Ground-state bootstrap of an anharmonic well in a magnetic field

A spinless particle of unit mass and charge moves in ℝ², with ħ = 1, in a uniform field B = 4 across the plane. H = ½(p − A)² + V, with A = ½B(−y, x) and
  V = 3(x² + y²) − (x² + y²)² − 0.25x²y² + 0.25(x² + y²)³ + x.
Bound the ground energy E₀ on both sides.

Bounds, including those on V and trial energies, are rounded outwards (lower ones down, upper ones up). Widths, growth factors and percentages come from the printed numbers, and keep two significant digits.

Expanded,
  H = 0.5p_x² + 0.5p_y² − 2xp_y + 2yp_x + 0.25x⁶ + 0.75x⁴y² + 0.75x²y⁴ + 0.25y⁶ − x⁴ − 2.25x²y² − y⁴ + 5x² + 5y² + x.
Means are averaged over the symmetry y → −y with complex conjugation. The equations of motion are
  i[H, x] = p_x + 2y
  i[H, y] = p_y − 2x
  i[H, p_x] = 2p_y − 1.5x⁵ − 3x³y² − 1.5xy⁴ + 4x³ + 4.5xy² − 10x − 1
  i[H, p_y] = −2p_x − 1.5x⁴y − 3x²y³ − 1.5y⁵ + 4.5x²y + 4y³ − 10y
and stationarity gives
  O = y: ⟨p_y⟩ − 2⟨x⟩ = 0
  O = p_x: 2⟨p_y⟩ − 1.5⟨x⁵⟩ − 3⟨x³y²⟩ − 1.5⟨xy⁴⟩ + 4⟨x³⟩ + 4.5⟨xy²⟩ − 10⟨x⟩ − 1 = 0
  O = xy: ⟨xp_y⟩ + ⟨yp_x⟩ − 2⟨x²⟩ + 2⟨y²⟩ = 0
  O = xp_x: ⟨p_x²⟩ + 2⟨xp_y⟩ + 2⟨yp_x⟩ − 1.5⟨x⁶⟩ − 3⟨x⁴y²⟩ − 1.5⟨x²y⁴⟩ + 4⟨x⁴⟩ + 4.5⟨x²y²⟩ − 10⟨x²⟩ − ⟨x⟩ = 0
  O = yp_y: ⟨p_y²⟩ − 2⟨xp_y⟩ − 2⟨yp_x⟩ − 1.5⟨x⁴y²⟩ − 3⟨x²y⁴⟩ − 1.5⟨y⁶⟩ + 4.5⟨x²y²⟩ + 4⟨y⁴⟩ − 10⟨y²⟩ = 0
No operator lowers the ground energy, so ⟨O†[H, O]⟩ ≥ 0:
  O = x − iy: −⟨xp_y⟩ + ⟨yp_x⟩ + 2⟨x²⟩ + 2⟨y²⟩ + 1 ≥ 0
  O = p_x + ip_y: −2⟨p_x²⟩ − 2⟨p_y²⟩ + 1.5⟨x⁵p_y⟩ − 1.5⟨x⁴yp_x⟩ + 3⟨x³y²p_y⟩ − 3⟨x²y³p_x⟩ + 1.5⟨xy⁴p_y⟩ − 1.5⟨y⁵p_x⟩ − 4⟨x³p_y⟩ + 4.5⟨x²yp_x⟩ − 4.5⟨xy²p_y⟩ + 4⟨y³p_x⟩ + 10⟨xp_y⟩ − 10⟨yp_x⟩ + ⟨p_y⟩ + 4.5⟨x⁴⟩ + 9⟨x²y²⟩ + 4.5⟨y⁴⟩ − 8.25⟨x²⟩ − 8.25⟨y²⟩ + 10 ≥ 0
  O = p_x − ip_y: 2⟨p_x²⟩ + 2⟨p_y²⟩ − 1.5⟨x⁵p_y⟩ + 1.5⟨x⁴yp_x⟩ − 3⟨x³y²p_y⟩ + 3⟨x²y³p_x⟩ − 1.5⟨xy⁴p_y⟩ + 1.5⟨y⁵p_x⟩ + 4⟨x³p_y⟩ − 4.5⟨x²yp_x⟩ + 4.5⟨xy²p_y⟩ − 4⟨y³p_x⟩ − 10⟨xp_y⟩ + 10⟨yp_x⟩ − ⟨p_y⟩ + 4.5⟨x⁴⟩ + 9⟨x²y²⟩ + 4.5⟨y⁴⟩ − 8.25⟨x²⟩ − 8.25⟨y²⟩ + 10 ≥ 0
  O = p_x − ix: −⟨p_x²⟩ + 2⟨xp_y⟩ − 2⟨yp_x⟩ − 1.5⟨x⁶⟩ − 3⟨x⁴y²⟩ − 1.5⟨x²y⁴⟩ + 7.75⟨x⁴⟩ + 9⟨x²y²⟩ + 0.75⟨y⁴⟩ − 16⟨x²⟩ − 2.25⟨y²⟩ − ⟨x⟩ + 5.5 ≥ 0
  O = p_y − iy: −⟨p_y²⟩ + 2⟨xp_y⟩ − 2⟨yp_x⟩ − 1.5⟨x⁴y²⟩ − 3⟨x²y⁴⟩ − 1.5⟨y⁶⟩ + 0.75⟨x⁴⟩ + 9⟨x²y²⟩ + 7.75⟨y⁴⟩ − 2.25⟨x²⟩ − 16⟨y²⟩ + 5.5 ≥ 0
Products of x and p are Weyl-ordered.

The lowest Landau level and V ≥ −0.085, which a sum of squares proves, give E₀ ≥ 1.915. With mixed moments, H equals 2.77 + v†Gv, where the positive pivots of G's Gaussian elimination show that it is a sum of squares:
  v = (p_y, ip_x, iy³, ix²y, x³, iy, x, 1), G = [0.5, −0.3648, 0.0905, 0.2512, 0, −1.497, −1, 0; −0.3648, 0.5, 0, 0, −0.0997, 1, 1.458, 0.1824; 0.0905, 0, 0.25, 0.375, −0.02809, −0.5, 0.0246, 0.0515; 0.2512, 0, 0.375, 0.75, −0.078, −1.125, 0.0682, 0.143; 0, −0.0997, −0.02809, −0.078, 0.25, 0.0391, −0.5, 0; −1.497, 1, −0.5, −1.125, 0.0391, 4.7285, 2.707, −0.0716; −1, 1.458, 0.0246, 0.0682, −0.5, 2.707, 4.4497, 0.5; 0, 0.1824, 0.0515, 0.143, 0, −0.0716, 0.5, 0.185], pivots ≈ 0.50, 0.23, 0.21, 0.12, 0.21, 0.0063, 0.0078, 0.013
So E₀ ≥ 2.77.

By themselves, squares O†O with O above weight 3 add nothing, since their leading terms can't cancel. They count in the rows that impose both ⟨O†O⟩ ≥ 0 and ⟨O†[H, O]⟩ ≥ 0. The weights are 1 for x and y and 3 for each momentum. The table has the least and greatest ⟨H⟩ that the constraints allow, for all O up to a weight, from exactly checked semidefinite duals. The width between them is relative to E₀ − min V ≈ 2.95.

constraints | free moments | lower | upper | width | seconds
squares only | 27 | 2.835 | none | — | 0.02
both, weight 3 | 27 | 2.835 | 3.11 | 0.093 | 0.07
both, weight 4 | 48 | 2.8670 | 2.911 | 0.015 | 0.2
both, weight 5 | 76 | 2.870078 | 2.87063 | 1.9×10⁻⁴ | 1
both, weight 6 | 106 | 2.87010635 | 2.8701127 | 2.2×10⁻⁶ | 4
both, weight 7 | 148 | 2.87010679 | 2.87010682 | 1.0×10⁻⁸ | 15

A trial state with 46 oscillator states a mode gives E₀ ≤ 2.87010680. With constraints left out at weight 5, each bound's distance from the opposite end of the best interval, [2.87010679, 2.87010680], grows by the factor in brackets:

restriction | lower | upper
momenta appear in no product | 2.8684 (×59) | 2.98 (×210)
no O above weight 3 mixes variables | 2.8669 (×110) | 2.881 (×21)
⟨O†[H, O]⟩ ≥ 0 only to weight 4, stationarity kept | 2.86913 (×34) | 2.8742 (×7.8)
⟨O†O⟩ only to weight 4 | 2.8676 (×87) | 2.896 (×49)

With ⟨H⟩ at most the trial state's energy, the constraints bound other means, beside uncertified values.

mean of | certified at weight 5 | an optimum with squares only
L = xp_y − yp_x | [0.11560, 0.11583] | 0.14
x² + y² | [0.40901, 0.40919] | 0.44
x | [−0.24053, −0.24032] | −0.27
x² − y² | [0.05886, 0.05908] | 0.077
(x² + y²)² | [0.33463, 0.33495] | 0.38

The trial states (x + iy)ᵐ exp(−(x² + y²)/4v) have energies
  m = 0: 0.25/v + 10v − 8.25v² + 12v³ ≤ 2.992 at v = 0.17
  m = 1: 0.5/v − 2 + 20v − 24.75v² + 48v³ ≤ 3.856 at v = 0.18
At B = 0, weight 5 and a trial state put the ground energy in [2.04657, 2.04714], so the diamagnetic shift is in [0.822966, 0.823537]. Keeping the zero-field state adds B²⟨x² + y²⟩/8 ≈ 1.110, which is 35% above the shift's upper bound. In other fields, at weight 5:

B | E₀ | ⟨xp_y − yp_x⟩
2 | [2.2810, 2.2833] | [0.0598, 0.0612]
6 | [3.64101, 3.64113] | [0.1602, 0.1605]
8 | [4.499109, 4.499136] | [0.1965, 0.1967]